A local average in the hard-core lattice gas on a three-dimensional net with coordination 2 and 5

The infinite net has sites A, B and C in each cell (x,y,z). The bonds are A–B, A–B(−1,0,0), A–B(0,−1,0), A–B(0,0,−1), A–C(0,−1,−1), B–C and their translates, where a bare letter means cell 0. Each site holds n = 0 or 1 particles. The Boltzmann weight has a factor (1 − nᵢnⱼ) for each bond. Bound ⟨nᵢ⟩ on site A, averaged over the lattice's symmetries, in any periodic Gibbs state.

Bounds are rounded outwards (lower ones down, upper ones up), and the gaps between them come from the printed numbers.

Averaging over lattice symmetries keeps a state Gibbs. In a Gibbs state any finite set of free sites has Boltzmann probabilities given its boundary (the Dobrushin–Lanford–Ruelle equations), but the boundary's distribution is unknown. So any quantity's average lies between its least and greatest conditional mean, and terms that average to zero by symmetry may be added to it first. The tables give these conditional means, with one boundary state for each distinct row of means, and in each ⟨X⟩ is the wanted average. Boundary states that break an exclusion, or leave the free sites no allowed state, cannot occur and are left out.

Let site 0 = A be free, with the boundary 1 = B, 2 = B(−1,0,0), 3 = B(0,−1,0), 4 = B(0,0,−1), 5 = C(0,−1,−1). Take X = n₀ and Y = n₁. By symmetry ⟨X⟩ = ⟨Y⟩.
boundary | odds 0:1 | X | Y | X − (X − Y) | X − (1/3)(X − Y)
00000 | 1:1 | 1/2 | 0 | 0 | 1/3
00001 | 1:0 | 0 | 0 | 0 | 0
10000 | 1:0 | 0 | 1 | 1.000 | 1/3
X − (X − Y) is least at 00000 and 00001, so ⟨X⟩ ≥ 0. X − (1/3)(X − Y) is greatest at 00000 and 10000, so ⟨X⟩ ≤ 1/3.

Let sites 0 = C(0,−1,−1) and 1 = A be free, with the boundary 2 = B(0,−1,−1), 3 = B, 4 = B(−1,0,0), 5 = B(0,−1,0), 6 = B(0,0,−1). Take X = n₁, Y = (n₂ + n₃ + n₄ + n₅ + n₆)/5 and V = n₂. By symmetry ⟨X⟩ = ⟨Y⟩ and ⟨X⟩ = ⟨V⟩.
boundary | odds 00:01:10 | X | Y | V | X − (5/7)(X − Y) + (1/7)(X − V) | X − (5/14)(X − Y) + (3/14)(X − V)
00000 | 1:1:1 | 1/3 | 0 | 0 | 1/7 | 2/7
00001 | 1:0:1 | 0 | 1/5 | 0 | 1/7 | 0.071
00011 | 1:0:1 | 0 | 2/5 | 0 | 0.286 | 0.143
00111 | 1:0:1 | 0 | 3/5 | 0 | 0.429 | 0.214
01111 | 1:0:1 | 0 | 4/5 | 0 | 0.571 | 2/7
10000 | 1:1:0 | 1/2 | 1/5 | 1 | 0.214 | 2/7
10001 | 1:0:0 | 0 | 2/5 | 1 | 1/7 | −0.071
10011 | 1:0:0 | 0 | 3/5 | 1 | 0.286 | 0
10111 | 1:0:0 | 0 | 4/5 | 1 | 0.429 | 0.071
11111 | 1:0:0 | 0 | 1 | 1 | 0.571 | 0.143
X − (5/7)(X − Y) + (1/7)(X − V) is least at 00000, 00001 and 10001, so ⟨X⟩ ≥ 1/7. X − (5/14)(X − Y) + (3/14)(X − V) is greatest at 00000, 01111 and 10000, so ⟨X⟩ ≤ 2/7.

Using every such identity gives a linear program for the boundary states' probabilities. Each row below adds one set of free sites, which replaces any that it contains. Gaps are relative to |⟨nᵢ⟩|, which is 0.178 at the last row's midpoint.
region added | unknowns | ⟨nᵢ⟩ ≥ | ⟨nᵢ⟩ ≤ | gap | time
each single site | 27 | 0.090 | 0.334 | 137% | 0.02 s
C(0,−1,−1), A | 24 | 0.142 | 0.251 | 61% | 0.01 s
B(−1,0,0), A | 112 | 0.142 | 0.223 | 46% | 0.03 s
A, B | 200 | 0.142 | 0.219 | 43% | 0.05 s
B(0,−1,−1), C(0,−1,−1), A | 228 | 0.146 | 0.219 | 41% | 0.05 s
B(−1,0,0), C(−1,0,0), A | 300 | 0.147 | 0.215 | 38% | 0.08 s
C(0,−1,−1), B(−1,0,0), C(−1,0,0), A | 228 | 0.147 | 0.215 | 38% | 0.06 s
C(0,−1,−1), B(0,−1,0), C(0,−1,0), A, A(0,0,1) | 752 | 0.153 | 0.191 | 21% | 0.5 s
C(0,−1,−1), C(0,−1,0), A, B, C, A(0,0,1) | 1,432 | 0.159 | 0.189 | 17% | 4 s
C(0,−1,−1), C(0,0,−1), C(0,−1,0), A, B, C, A(0,1,0), A(0,0,1) | 2,040 | 0.166 | 0.189 | 13% | 11 s

In row 8, the range is [0.000, 0.501] from one region and its own symmetries alone, [0.145, 0.231] with identities between single sites and [0.152, 0.194] with those between pairs. The largest shifts, in total variation, that each neighbour alone can cause in a site's distribution sum to as much as 5×1/2 = 2.50, so Dobrushin's criterion does not apply. With an added weight w^(nᵢ) for each site, row 8 gives [0.147, 0.178] at w = 4/5, [0.149, 0.184] at w = 7/8, [0.156, 0.199] at w = 8/7 and [0.158, 0.203] at w = 5/4.